14 particles with the Coulomb repulsion 1/r in a periodic 2D cell

14 identical classical particles lie in a periodic cell of area 14, which is a 60° rhombus. They and their images interact by v(r) = 1/r, in a uniform neutralizing background. Enclose e₀, the least value of the energy per particle e.

Bounds, including those on the frustration, are rounded outwards (lower ones down, upper ones up) after allowing for numerical error, which can move even a round value. Gaps come from the printed bounds.

The edges are 4.021, 4.021, and the wave exp(2πik·x) with indices (n₁ n₂) has k² = q/12.124, where q = n₁² + n₂² − n₁n₂. Take Ewald's split v = s + w with s = erfc(√π r)/r, and let a hat denote the Fourier transform. Then e = b + ½ Σ s(r) + ½ Σ m ŵ(k). The first sum is over a particle's partners and images, averaged over particles, and the second over k ≠ 0, with m = |Σ exp(2πik·x)|²/196. The constant is b = [−ŝ(0) − w(0)]/2 = −2. Both sums are nonnegative, so e₀ ≥ −2.0001.

A Bravais lattice fits if its reciprocal basis has integer indices with determinant ±14. The best found are:
basis | q | first three r (partners) | ½ Σ s | ½ Σ m ŵ | e, at most
(4 2) (1 4) | 12, 13 | 0.995 (2), 1.035 (2), 1.252 (2) | 0.023224 | 0.023224 | −1.95355
(1 3) (5 1) | 7, 21 | 0.76 (2), 1.316 (2), 1.52 (6) | 0.076 | 0.076 | −1.848
(2 0) (3 7) | 4, 37 | 0.574 (2), 1.149 (2), 1.723 (2) | 0.265 | 0.265 | −1.470
(1 2) (7 0) | 3, 49 | 0.497 (2), 0.995 (2), 1.492 (2) | 0.440 | 0.440 | −1.120
The best of 304 numerical descents is lower by 0.00045. A particle's nearest partners average 2.29 at 0.98–1.02, 1.43 at 1.04–1.06, 0.29 at 1.08, 0.29 at 1.13, 0.29 at 1.17 and 0.43 at 1.21–1.22, and its verified energy gives e₀ ≤ −1.95400.

Following Delsarte and Yudin, move a function g(x) = Σ g_k cos(2πk·x)/14 from the first sum to the second. Both stay nonnegative if g lies below s summed over images and g_k ≥ −ŵ(k), and the bound rises by [g₀ − g(0)]/2. Linear programs find g, and Taylor bounds on boxes prove the inequality. Gaps are relative to the 0.0460 between b and the upper bound. Unused waves have g_k = 0, so their ½ Σ m ŵ is dropped, which is listed for the best trial on the same scale. The relaxed (dual) optimum can give an unused wave an impossible m ≤ −0.002, and the first with k² < 5.5 is named.
q up to | waves | lower bound | gap | dropped | violated | seconds
4 | 18 | −1.9866 | 71% | 50% | m(3 2) = −0.19 | 0.2
7 | 30 | −1.9830 | 63% | 48% | m(3 3) = −0.25 | 0.2
13 | 54 | −1.9667 | 28% | 2.7% | m(5 4) = −0.15 | 0.2
27 | 96 | −1.95937 | 12% | under 0.1% | m(6 4) = −0.040 | 0.1
39 | 150 | −1.95877 | 10% | under 0.1% | m(7 6) = −0.030 | 0.2
61 | 222 | −1.95861 | 10% | under 0.1% | m(9 6) = −0.038 | 0.3
So −1.95861 ≤ e₀ ≤ −1.95400.

Some waves of the best certificate, with m averaged over those related by symmetry (uncertified; 0 means zero within the solvers' tolerance):
indices | number | q | k | ŵ | ŵ + g_k | m, relaxed | m, trial
(1 1) | 6 | 1 | 0.287 | 1.64 | 1.68 | 0 | 7×10⁻⁷
(2 1) | 6 | 3 | 0.497 | 0.427 | 0.428 | 0 | 9×10⁻⁵
(2 2) | 6 | 4 | 0.574 | 0.261 | 0.254 | 0 | 0.0002
(3 2) | 12 | 7 | 0.760 | 0.0748 | 0.0568 | 0 | 0.0014
(3 3) | 6 | 9 | 0.862 | 0.0357 | 0.0163 | 0 | 0.00094
(4 2) | 6 | 12 | 0.995 | 0.0127 | 0 | 0.030 | 0.15
(4 3) | 12 | 13 | 1.035 | 0.00912 | 0 | 0.28 | 0.28
(4 4) | 6 | 16 | 1.149 | 0.00347 | 0 | 0.41 | 0.016
(5 3) | 12 | 19 | 1.252 | 0.00136 | 4.8×10⁻⁵ | 0 | 0.11
(5 4) | 12 | 21 | 1.316 | 0.000738 | 0.00078 | 0 | 0.021
Over all waves, and from unrounded values, the trial's ½ Σ (ŵ + g_k) m is 46% of the gap, with 10% from (3 2), and its pairs' s − g is the rest.

The infinite triangular crystal has e = −1.96052. This cell provably frustrates it, by between 0.0019 and 0.0066 per particle.